Hydrogen in a hard sphere with a magnetic field

In atomic units and without spin, H = ½(p + A)² − 1/r, with A = (−y, x, 0), in the continuum ball r < 3, with ψ = 0 at its wall. Enclose E, the lowest level with L_z = −1 and odd parity in z. Levels are counted within that sector.

Bounds are rounded outwards (lower ones and floors down, upper ones up). Gaps come from the printed numbers.

Split off U = 0.5(x² + y²), which is at least 0 in the ball. The rest, including L_z, separates, and local energies bound its first levels:
level | orbital | at least
1 | 3d | 0.292
2 | 5g | 2.237
3 | 4d | 2.909
4 | 7i | 4.689

Try f = r²(3 − r)Y(2, −1), where Y(ℓ, m) are normalized spherical harmonics with Condon–Shortley signs.
  (x² + y²)Y(2, −1) = r²[(4/7)Y(2, −1) − (2√6/21)Y(4, −1)], and ⟨r²⟩ = 252/55.
With ⟨½p²⟩ = 2 and ⟨1/r⟩ = 1/2, E ≤ 2 − 0.5 − 1 + 72/55 ≤ 1.810, and the variance is 3.175. Temple's bound E ≥ ⟨H⟩ − variance/(ρ − ⟨H⟩) needs a floor ρ under level 2 but above ⟨H⟩, and 2.237 is one.

To raise it, replace U by sU, so that every level rises with s. A floor ρ for one level then stays valid at larger s. There, each negative root of (H − ρ)v = μ(H − ρ)²v in a basis gives a floor ρ + 1/μ for one of the levels below (Lehmann). With 56 polynomials, and each s chosen beforehand from their Ritz values:
s | floor used | new floors, from level 1 | seconds, given the matrices
1 | 4.689 for level 4 | 1.212, 3.213, 3.990 | 0.003
With ρ = 3.213 as the floor for level 2, the single function f gives E ≥ 1.8091 − 3.175/1.404 ≥ −0.5. Four orthogonal functions, each normalized, do better:
function | row of H | row of H² | coefficient
r²(3 − r)Y(2, −1) | 1.8091, 1.3181, −0.5689, 0 | 6.4476, 14.2137, −4.0692, −2.2935 | 20
r²(3 − r)(r − 21/10)Y(2, −1) | 1.3181, 4.9038, −0.3529, −0.4362 | 14.2137, 50.0991, −5.4725, −8.8980 | −5
r⁴(3 − r)Y(4, −1) | −0.5689, −0.3529, 4.3694, 2.3866 | −4.0692, −5.4725, 32.6753, 61.2021 | 4
r⁴(3 − r)(r − 33/14)Y(4, −1) | 0, −0.4362, 2.3866, 9.7165 | −2.2935, −8.8980, 61.2021, 207.4911 | −1
That mixture has ⟨H⟩ ≈ 561.8791/442 ≈ 1.2712, ⟨H²⟩ ≈ 800.0446/442 ≈ 1.8101 and variance 0.194, so 1.171 ≤ E ≤ 1.272.

Lehmann's lower bound is Temple's for the best mixture. Here it and Ritz's upper bound use polynomials in r, x, y and z that vanish at the wall, and Δ ≈ 2.00 is the distance to level 2.
degree | functions | Lehmann from 2.237 | Lehmann from 3.213 | Ritz | gap/Δ | seconds, given the matrices
3 | 1 | −5.7 | −0.5 | 1.9 | 1.2 | 0.003
4 | 2 | 0.87 | 1.13 | 1.33 | 0.10 | 0.004
5 | 4 | 1.11 | 1.200 | 1.247 | 0.024 | 0.006
6 | 6 | 1.184 | 1.205 | 1.217 | 0.0060 | 0.007
7 | 9 | 1.2059 | 1.2122 | 1.2135 | 6.5e-4 | 0.004
9 | 16 | 1.21229 | 1.212446 | 1.212468 | 1.1e-5 | 0.006
11 | 25 | 1.2124537 | 1.21245475 | 1.21245545 | 3.5e-7 | 0.005

The best function has ⟨x² + y²⟩ ≈ 1.58 (f has 2.62), and its largest weights are 0.96087 on Y(2, −1), 0.03856 on Y(4, −1), 5.6e-4 on Y(6, −1) and 4.0e-6 on Y(8, −1) (uncertified).

Scaling the applied field:
factor | steps in s | level 2's floor before | after | lower | upper
0.1 | 0 | 3.137 | 3.137 | 1.20359 | 1.20360
0.3 | 0 | 2.937 | 2.937 | 1.08851 | 1.08852
0.7 | 1 | 2.537 | 3.075 | 1.07975 | 1.07976
1 | 1 | 2.237 | 3.213 | 1.21245 | 1.21246
1.3 | 2 | 1.937 | 3.380 | 1.41295 | 1.41296